Exact dimer ground states of a spin-(½, ½, 3/2) chain with one dimer and a lone spin per cell

Each cell n ∈ ℤ has spins aₙ, bₙ and cₙ of lengths ½, ½ and 3/2 (ħ = 1), in that order. With Tₙ = aₙ + bₙ,

H = D + λV, D = Σₙ 0.5 Tₙ², V = Σₙ [bₙ·Tₙ₊₁ + cₙ·Tₙ].

Singlets on these dimers have energy 0. Bracket the range −λ₋ ≤ λ ≤ λ₊ in which no state is lower.

Bounds are rounded outwards (lower ones down, upper ones up), but values after ≈ are rounded to the nearest. Percentages come from the printed bounds.

If C is a spin, or a sum of spins, outside a dimer of total spin T, and has length at most ℓ, then −r T²/2 ≤ C·T ≤ ℓ T²/2, with r = 1 for ℓ = ½ and ℓ + 1 otherwise, the triplet being the worst case. H ≥ 0 as long as each dimer's term in D pays for its terms in λV.

For λ > 0, the terms of V, grouped by dimer, obey (bₙ₋₁ + cₙ)·Tₙ ≥ −3 Tₙ²/2, so λ₊ ≥ 1/3.

Any state with ⟨λV⟩ < 0 wins once |λ| > ⟨D⟩/|⟨V⟩|. Trial states that gained little or nothing are left out. As a product state that repeats every two cells, couple b₁ + c₂ (spin 2) with a₂ to total spin 3/2, pointing down, so that ⟨b₁·a₂⟩ = −3/8, ⟨a₂·c₂⟩ = −9/8, ⟨bᶻ₁⟩ = −9/20, ⟨cᶻ₂⟩ = −27/20 and ⟨aᶻ₂⟩ = 3/10; likewise b₂ + c₃ with a₃, pointing up. Per cell this has ⟨D⟩ = 177/200 and ⟨V⟩ = −231/100, so λ₊ ≤ 59/154 ≈ 0.3831. The best state of a finite run, with singlets and unpolarized lone spins elsewhere, gives λ₊ ≤ 0.3632 on a₁…c₂ (total spin 1) and 0.3555 on a₁…c₃ (½). Matrix-product states of bond dimension χ give λ₊ ≤ 0.9415/2.6767 ≤ 0.3518 (χ = 4), 0.8638/2.4852 ≤ 0.3476 (χ = 8) and 0.8627/2.4899 ≤ 0.3465 (χ = 16). Sharing each term among its copies in a cluster, equally or optimally, gives these lower bounds on λ₊:

best cluster tried of each length | equal shares | optimized | short of 0.3465 by | time
b₁…c₂ | 0.333 | 0.333 | 3.9% | 0.02 s
b₁…a₃ | 0.333 | 0.333 | 3.9% | 0.03 s
b₁…b₃ | 0.186 | 0.334 | 3.6% | 0.04 s
b₁…c₃ | 0.333 | 0.3400 | 1.9% | 0.2 s
a₁…c₃ | 0.325 | 0.3401 | 1.8% | 1 s
b₁…b₄ | 0.240 | 0.3404 | 1.8% | 6 s

So 0.3404 ≤ λ₊ ≤ 0.3465. The lower bound comes from the row b₁…b₄, and the upper from the state with χ = 16, by separate certificates that are not printed.

For λ < 0, the terms of −V, grouped by dimer, obey −(bₙ₋₁ + cₙ)·Tₙ ≥ −2 Tₙ²/2, so λ₋ ≥ 1/2.

As a product state that repeats every cell, point a₁, b₁, c₁ up. Per cell this has ⟨D⟩ = 1 and ⟨V⟩ = 2, so λ₋ ≤ 1/2. So λ₋ = 1/2 exactly.